Lower bounds from smaller clusters, for a biexciton with hole masses 50 and 1 and electron mass 1

Four point charges move in continuous three-dimensional space, with H = Σ pᵢ²/2mᵢ + Σᵢ<ⱼ qᵢqⱼ/rᵢⱼ and ħ = 1. Particles 1 to 4 have charges +1, +1, −1, −1 and masses 50, 1, 1, 1. E is the bottom of the spectrum, at zero total momentum, with identical particles symmetric in space. Labels such as 13 name groups of particles. Bound E by splitting H.

Bounds are rounded outwards (lower ones down, upper ones up). Gaps, and percentages of them, come from the printed numbers.

If H is split into pieces, E is at least the sum of their ground energies. An attraction −g/r with kinetic energy νk²/2, where the momentum k is conjugate to the separation, has the ground energy −g²/(2ν). An isolated pair has ν = 1/mᵢ + 1/mⱼ:
attracting pairs | g | ν | energy alone
13, 14 | 1 | 1.02 | −0.4902
23, 24 | 1 | 2 | −0.25

Drop the repulsions (12, 34) and divide each particle's kinetic energy equally among its attractions. Rounded down, the pairs get ν₁₃ = ν₁₄ = 0.51; ν₂₃ = ν₂₄ = 1, so E ≥ −½[2 × 1/0.51 + 2 × 1/1] ≥ −2.9608. Better, particle 1 gives 0.5 to 13 and 0.5 to 14; 2 gives 0.5 to 23 and 0.5 to 24; 3 gives 0.74 to 13 and 0.26 to 23; 4 gives 0.74 to 14 and 0.26 to 24. Then ν₁₃ = ν₁₄ = 0.75; ν₂₃ = ν₂₄ = 0.76, and E ≥ −½[2 × 1/0.75 + 2 × 1/0.76] ≥ −2.6492.

At zero total momentum p₁ can be eliminated, and any combination Σcₙpₙ with cⱼ − cᵢ = 1 (and c₁ = 0) is conjugate to the separation of i and j. A semidefinite program picks
k₁₃ = 0.254p₂ + p₃ + 0.063p₄, ν₁₃ = 0.837
k₁₄ = 0.254p₂ + 0.063p₃ + p₄, ν₁₄ = 0.837
k₂₃ = −0.622p₂ + 0.378p₃ − 0.096p₄, ν₂₃ = 1.177
k₂₄ = −0.622p₂ − 0.096p₃ + 0.378p₄, ν₂₄ = 1.177
To three decimals, Σνk² is 1.019p₂² + 1.019p₃² + 1.019p₄² + 0.039p₂·p₃ + 0.039p₂·p₄ + 0.04p₃·p₄, and twice the kinetic energy is 1.02p₂² + 1.02p₃² + 1.02p₄² + 0.04p₂·p₃ + 0.04p₂·p₄ + 0.04p₃·p₄. Unrounded, the latter minus the former is positive semidefinite. So E ≥ −½[2 × 1/0.837 + 2 × 1/1.177] ≥ −2.0444.

A triple can also keep part of a repulsion. Each takes a positive part of the kinetic form, which fixes its three ν (rounded here, with their shares of the isolated values; the rest of each is spent in triples that lack that pair). Its energy is at least inf (hφ)/φ for its Hamiltonian h and any φ > 0 (Barta). Here log φ is a polynomial of 255 terms in compactified distances, and Bernstein expansions verify the infimum. With optimized shares:
134: potential −0.62/r₁₃ − 0.62/r₁₄ + 0.68/r₃₄, with ν₁₃ = 0.5431 (53%), ν₁₄ = 0.5431 (53%), ν₃₄ = 0.7980 (40%). Its pair 13 alone would have −0.3539, and the triple is above −0.35676.
234: potential −0.35/r₂₃ − 0.35/r₂₄ + 0.32/r₃₄, with ν₂₃ = 0.6489 (32%), ν₂₄ = 0.6489 (32%), ν₃₄ = 0.0209 (1.0%). Its pair 23 alone would have −0.09439, and the triple is above −0.11705.
123 (and likewise 124): potential −0.38/r₁₃ − 0.65/r₂₃ + 0.5/r₁₂, with ν₁₃ = 0.4558 (45%), ν₂₃ = 1.0202 (51%), ν₁₂ = 0.1651 (16%). Its pair 23 alone would have −0.2071, and the triple is above −0.20998.
So E ≥ −0.35676 − 0.11705 − 2 × 0.20998 ≥ −0.8938.

Alternatively, keep all six forces. At each distance R of its nuclei, a hydrogen molecule's electrons lie above the clamped curve W(R), which includes 1/R and is bounded below separately. Let −ε(s) be the resulting lower bound on the nuclear motion sk²/2 + W, so that ε(0) = 1.1746. Let 3 and 4 play the molecule's electrons, with an inverse mass of at least a = 1, and keep only the relative motion of 1 and 2, whose inverse masses, rounded down, add up to ν = 1.02. Scaling gives s = ν/a ≥ 1, and E ≥ −ε/a = −1.0118/1 ≥ −1.0118. Better, give a share θ of the whole potential to this molecule, with a = 0.9996, and the rest to a second, of opposite charges, in which 1 and 2 play the electrons, with inverse mass b = 0.02. What is left lets the nuclei vibrate with s = (1.02 − 2b)/a ≥ 0.98 and (2 − 2a)/b ≥ 0.04. So E ≥ −1.0118θ²/a − 1.1181(1 − θ)²/b, whose maximum, near θ = 0.982, is at least −0.9943. The value ε = 1.0118 isn't set by the well, but is all that is proved about W beyond R = 170.

From above, 200 correlated Gaussians give E ≤ −0.7775, in ball arithmetic. Relative to that energy:
pieces | E ≥ | gap | seconds
pairs, equal shares | −2.9608 | 281% | –
pairs, tuned shares | −2.6492 | 241% | –
pairs, mixed momenta | −2.0444 | 163% | 0.02
triples | −0.8938 | 15% | 51
one hydrogen molecule | −1.0118 | 30% | –
two hydrogen molecules | −0.9943 | 28% | –
Thus −0.8938 ≤ E ≤ −0.7775, from the row for triples. Triples close 91% of the gap that pairs leave.

The rest is uncertified. The triples' own trial energies add up to −0.8871, so up to about 5.8% of their gap comes from bounding them, and the rest from the splitting. With the repulsions dropped, the best triples would give about −1.97. In the Gaussian state the repulsion is 0.342 (12) and 0.363 (34), or 56% of the pairs' gap of 1.2669. Each triple's mean in that state exceeds its bound. The last column is the loss, relative to |E|, of the best splitting without that triple and its copies.
triple | mean | excess, over all copies | loss without it
134 | −0.32396 | 0.03280 | 28%
234 | −0.08362 | 0.03343 | 14%
123 (×2) | −0.18497 | 0.05002 | 63%

The relaxations' optimal ⟨1/r⟩, beside the Gaussian state's:
pairs | coupling | pairs' optimum | triples' optimum | Gaussians
12 | +1 | dropped | 0.30 | 0.342
13, 14 | −1 | 1.19 | 0.72 | 0.714
23, 24 | −1 | 0.850 | 0.45 | 0.416
34 | +1 | dropped | 0.27 | 0.363